Bounds on C₃¹⁶⁺ (line, R = 0.5 bohr) carried over from other molecules

Two electrons move in the continuum around fixed nuclei: C(1), C(2) and C(3) lie on a line in that order, with spacing R, where R = 0.5. In atomic units Ĥ = h₁ + h₂ + 1/r₁₂, with h = −∇²/2 − 6/r_C(1) − 6/r_C(2) − 6/r_C(3). Energies omit the nuclear repulsion, 2·36/0.5 + 36/1 = 180. The point group is D∞h, of whose rotations about the z axis only multiples of 45° are used to sort the states. How well do certified results for other charges and sizes bound the energy E of its lowest singlet and triplet, with no new integral?

Bounds are rounded outwards (lower ones down, upper ones up), with L/κ and its weighted sum rounded down and the cost of missing charge up. Percentages come from the printed numbers.

Let another molecule have the certified lower bound L, and fit on some of these centres when enlarged κ times. Scaling gives κT − ΣZ/r + 1/r₁₂ ≥ L/κ with its charges Z, where T is the kinetic energy. Averaging over equivalent placings shares those charges out. From a library of solved molecules of comparable charge and size, a linear program picks some, with weights w that use no more repulsion than Ĥ has (Σw ≤ 1), and leave a share t = 1 − Σwκ ≥ 0 of T. If charges totalling z are missing once w is rounded down, they and tT are bounded like a hydrogenic atom, which costs z²/t for singlets and 5z²/(8t) for triplets. Then E is at least Σ wL/κ less that cost. Each row names a molecule, its charges and the centres that it is put on, and κ is the first two centres' distance here over that in the molecule (rounded up if irrational).

singlets of diatomics | L | κ | Z at C(1) | Z at C(2) | L/κ | w
Ne₂¹⁸⁺ (10, 10) on C(1), C(2) | −154.873 | 0.5/0.4 = 1.25 | 5 | 10 | −123.899 | 1/30
Ne₂¹⁸⁺ (10, 10) on C(1), C(2) | −141.214 | 0.5/0.5 = 1 | 5 | 10 | −141.214 | 1/6
Ne₂¹⁸⁺ (10, 10) on C(1), C(3) | −123.882 | 1/0.8 = 1.25 | 10 | 0 | −99.106 | 0.3
O₂¹⁴⁺ (8, 8) on C(1), C(2) | −91.269 | 0.5/0.6 = 5/6 | 4 | 8 | −109.523 | 0.5
weighted sum |  | 1 | 6 | 6 | −112.1590 | 1

No charge is missing, so E ≥ −112.1590.

singlets of up to three centres | L | κ | Z at C(1) | Z at C(2) | L/κ | w
B₃¹³⁺ (5, 5, 5) on C(1), C(2), C(3) | −57.240 | 0.5/0.6 = 5/6 | 5 | 5 | −68.688 | 0.215
B₃¹³⁺ (5, 5, 5) on C(1), C(2), C(3) | −42.865 | 0.5/1 = 0.5 | 5 | 5 | −85.730 | 0.584
Ne₂¹⁸⁺ (10, 10) on C(1), C(3) | −123.882 | 1/0.8 = 1.25 | 10 | 0 | −99.106 | 0.2
weighted sum |  | 4327/6000 | 5.995 | 3.995 | −84.6555 | 0.999

With z = 2·0.005 + 2.005 and t = 1673/6000, E ≥ −84.6555 − 14.5615 = −99.2170. From above, the library's best singlet trial function for this shape, that of B₃¹³⁺ (5, 5, 5) on C(1), C(2), C(3), with κ = 5/6, has T ≤ 22.907, 1/r₁₂ ≤ 2.439 and Σ1/r ≥ 4.124 at C(1)/C(3) and 8.266 at C(2), so E ≤ 22.907/(5/6)² + (2.439 − 12·4.124 − 6·8.266)/(5/6) ≤ −82.987.

triplets of diatomics | L | κ | Z at C(1) | Z at C(2) | L/κ | w
Ne₂¹⁸⁺ (10, 10) on C(1), C(2) | −146.584 | 0.5/0.4 = 1.25 | 5 | 10 | −117.268 | 8/51
Ne₂¹⁸⁺ (10, 10) on C(1), C(2) | −138.079 | 0.5/0.5 = 1 | 5 | 10 | −138.079 | 13/51
O₂¹⁴⁺ (8, 8) on C(1), C(2) | −88.981 | 0.5/0.6 = 5/6 | 4 | 8 | −106.778 | 4/17
FO¹⁵⁺ (9, 8) on C(1), C(3) | −88.557 | 1/1 = 1 | 8.5 | 0 | −88.557 | 6/17
weighted sum |  | 1 | 6 | 6 | −109.9713 | 1

No charge is missing, so E ≥ −109.9713.

triplets of up to three centres | L | κ | Z at C(1) | Z at C(2) | L/κ | w
B₃¹³⁺ (5, 5, 5) on C(1), C(2), C(3) | −53.552 | 0.5/0.6 = 5/6 | 5 | 5 | −64.263 | 0.399
B₃¹³⁺ (5, 5, 5) on C(1), C(2), C(3) | −41.816 | 0.5/1 = 0.5 | 5 | 5 | −83.632 | 0.4
Ne₂¹⁸⁺ (10, 10) on C(1), C(3) | −123.845 | 1/0.8 = 1.25 | 10 | 0 | −99.076 | 0.2
weighted sum |  | 0.7825 | 5.995 | 3.995 | −78.9090 | 0.999

With z = 2·0.005 + 2.005 and t = 0.2175, E ≥ −78.9090 − 11.6674 = −90.5764. From above, the library's best triplet trial function for this shape, that of B₃¹³⁺ (5, 5, 5) on C(1), C(2), C(3), with κ = 5/6, has T ≤ 26.120, 1/r₁₂ ≤ 1.374 and Σ1/r ≥ 5.062 at C(1)/C(3) and 6.084 at C(2), so E ≤ 26.120/(5/6)² + (1.374 − 12·5.062 − 6·6.084)/(5/6) ≤ −77.436.

Solving this system directly shows the losses. In brackets is each bound's distance from the direct upper bound, relative to the ionization energy (the ion's ground energy, from a separate trial function, less this level's upper bound: −43.087 + 83.016 = 39.929 for ¹Σg⁺, −43.087 + 77.444 = 34.357 for ³Σu⁺):

spin | direct enclosure | direct, without electron repulsion | carried lower bounds | carried upper bound
singlet | [−83.0169563, −83.0168817] | −86.196 (8.0%) | −112.1590 (73%), −99.2170 (41%) | −82.987 (0.075%)
triplet | [−77.4443890, −77.4443127] | −79.153 (5.0%) | −109.9713 (95%), −90.5764 (38%) | −77.436 (0.024%)